Bottom of the lowest band, from local energies, in a base-centred orthorhombic lattice with space group Cmc2₁

A particle in the infinite continuum has H = −∇² + V, where

V = −0.8 C₁ − C₂ + 0.3 C₃
C₁ = cos x cos y
C₂ = cos x sin y sin z
C₃ = sin 2y cos z

The coordinates are the phases bᵢ·r of the conventional cell's reciprocal basis, so ∇² = ∂x² + 0.75∂y² + 1.25∂z², with energies in units of ħ²b₁²/2m. Reciprocal vectors G = (h, j, l) have integer entries with h + j even, and |G|² = h² + 0.75j² + 1.25l². Bound the least energy E₀, which is measured from V's mean.

Bounds are rounded outwards (lower ones down, upper ones up). Percentages come from the printed numbers.

Term by term V ≥ −(0.8×1 + 1×1 + 0.3×1) = −2.1, and subdividing the cell proves V ≥ v = −1.34. To improve on E₀ ≥ −1.34, write H = (∇ + ∇S)†·(∇ + ∇S) + ε, with S real and periodic. Here ε = V + ∇²S − |∇S|² is the local energy of exp(−S). The first term is nonnegative and annihilates exp(−S), so min ε ≤ E₀ ≤ max ε (Barta).

Build S from C₁, C₂ and C₃. Each symmetrized wave C below has −∇²C = tC, so its coefficient in ∇Cᵢ·∇Cⱼ is that in CᵢCⱼ times (tᵢ + tⱼ − t)/2.

wave | t | size at most
C₁ | 1.75 | 1
C₂ | 3 | 1
C₃ | 4.25 | 1
C₄ = cos x sin y cos z | 3 | 1
C₅ = cos 2y | 3 | 1
C₆ = cos 2x | 4 | 1
C₇ = sin 2y sin z | 4.25 | 1
C₈ = cos 2z | 5 | 1
C₉ = cos x cos y sin 2z | 6.75 | 1
C₁₀ = cos 2x cos 2y | 7 | 1
C₁₁ = cos 2y cos 2z | 8 | 1
C₁₂ = cos 2x sin 2y sin z | 8.25 | 1
C₁₃ = cos 2x cos 2z | 9 | 1
C₁₄ = cos x sin 3y cos z | 9 | 1
C₁₅ = cos 2x cos 2y cos 2z | 12 | 1
C₁₆ = cos 4y | 12 | 1
C₁₇ = cos x cos 3y sin 2z | 12.75 | 1
C₁₈ = cos 4y cos 2z | 17 | 1

C₁² = 1/4 + (1/4) C₅ + (1/4) C₆ + (1/4) C₁₀, so |∇C₁|² = 7/16 + (1/16) C₅ − (1/16) C₆ − (7/16) C₁₀
C₁C₂ = (1/4) C₇ + (1/4) C₁₂, so ∇C₁·∇C₂ = (1/16) C₇ − (7/16) C₁₂
C₁C₃ = (1/2) C₄ + (1/2) C₁₄, so ∇C₁·∇C₃ = (3/4) C₄ − (3/4) C₁₄
C₂² = 1/8 − (1/8) C₅ + (1/8) C₆ − (1/8) C₈ − (1/8) C₁₀ + (1/8) C₁₁ − (1/8) C₁₃ + (1/8) C₁₅, so |∇C₂|² = 3/8 − (3/16) C₅ + (1/8) C₆ − (1/16) C₈ + (1/16) C₁₀ − (1/8) C₁₁ + (3/16) C₁₃ − (3/8) C₁₅
C₂C₃ = (1/4) C₉ − (1/4) C₁₇, so ∇C₂·∇C₃ = (1/16) C₉ + (11/16) C₁₇
C₃² = 1/4 + (1/4) C₈ − (1/4) C₁₆ − (1/4) C₁₈, so |∇C₃|² = 17/16 + (7/16) C₈ + (7/16) C₁₆ + (17/16) C₁₈

For S = s₁C₁ + s₂C₂ + s₃C₃, ε has mean −0.4375 s₁² − 0.375 s₂² − 1.0625 s₃², and its terms include C₁ times −0.8 − 1.75 s₁, C₂ times −1 − 3 s₂ and C₃ times 0.3 − 4.25 s₃.

The coefficients −16/35, −1/3 and 6/85 would make ∇²S cancel V. Tuned for a term-by-term estimate, S = −0.45 C₁ − 0.33 C₂ + 0.07 C₃ gives
ε = −0.1346375 − 0.0125 C₁ − 0.01 C₂ + 0.0025 C₃ + 0.04725 C₄ + 0.0077625 C₅ − 0.00095625 C₆ − 0.0185625 C₇ + 0.0046625 C₈ + 0.0028875 C₉ + 0.0817875 C₁₀ + 0.0136125 C₁₁ + 0.1299375 C₁₂ − 0.02041875 C₁₃ − 0.04725 C₁₄ + 0.0408375 C₁₅ − 0.00214375 C₁₆ + 0.0317625 C₁₇ − 0.00520625 C₁₈.
The waves add up to at most 0.4801 in size, so E₀ ≥ −0.615.

Tuned for the true minimum, S = −0.33 C₁ − 0.29 C₂ + 0.071 C₃ gives
ε = −0.0845373125 − 0.2225 C₁ − 0.13 C₂ − 0.00175 C₃ + 0.035145 C₄ + 0.0089625 C₅ − 0.00370625 C₆ − 0.0119625 C₇ + 0.0030508125 C₈ + 0.00257375 C₉ + 0.0423875 C₁₀ + 0.0105125 C₁₁ + 0.0837375 C₁₂ − 0.01576875 C₁₃ − 0.035145 C₁₄ + 0.0315375 C₁₅ − 0.0022054375 C₁₆ + 0.02831125 C₁₇ − 0.0053560625 C₁₈.
At (0, 0, π/2), ε ≈ −0.286, and subdivision proves −0.308 ≤ ε ≤ 0.26 everywhere.

Since min ε is concave in S, it can be maximized numerically, and then proved by subdivision. The listed waves join S in order of their terms' sizes in the last ε above. The shortfall is measured from the upper end of −0.13520 ≤ E₀ ≤ −0.13519, which Ritz's method and a Schur complement give in 559 fully symmetric functions (the ground state is positive, so it has that symmetry).

waves in S | rounded coefficients of C₁, C₂, C₃ | E₀ ≥ | relative shortfall | time
C₁, C₂ and C₃ | −0.33, −0.29, 0.071 | −0.308 | 128% | 90 ms
+ C₁₀, C₁₂ | −0.44, −0.31, 0.056 | −0.242 | 79% | 0.1 s
+ C₄, C₁₄, C₁₅ | −0.45, −0.32, 0.064 | −0.185 | 37% | 0.2 s
+ C₅, C₇, C₁₁, C₁₃, C₁₇ | −0.44, −0.33, 0.068 | −0.158 | 17% | 1.9 s
+ C₆, C₈, C₉, C₁₆, C₁₈ | −0.44, −0.33, 0.069 | −0.154 | 14% | 2.5 s
+ 18 more from the previous row's ε | −0.45, −0.33, 0.069 | −0.1418 | 4.9% | 0.98 s

Second-order perturbation theory gives −0.8²×(1/4)/1.75 − 1²×(1/8)/3 − 0.3²×(1/4)/4.25 ≈ −0.1384, which is provably too low, by about 2.4% of |E₀|.

Scale V by λ, and compare the first row's bound and relative shortfall with those of the Schur complement on the 8 functions of least t, which lowers λV among the rest to a floor proved afresh for each λ. Barta's bounds use the unrounded coefficients.

λ | E₀ at most | floor of λV | rounded coefficients in S | Barta | Schur
0.25 | −0.00863625 | −0.335 | −0.11, −0.082, 0.018 | −0.02421 (180%) | −0.00863643 (0.0021%)
1 | −0.13519 | −1.34 | −0.33, −0.29, 0.071 | −0.308 (128%) | −0.13538 (0.14%)
4 | −1.72 | −5.35 | −0.77, −0.82, 0.23 | −2.55 (48%) | −1.86 (8.1%)
16 | −12.9 | −21.4 | −1.6, −1.9, 0.53 | −14.9 (16%) | −18.8 (46%)

Barta's bound is the higher only at λ = 16.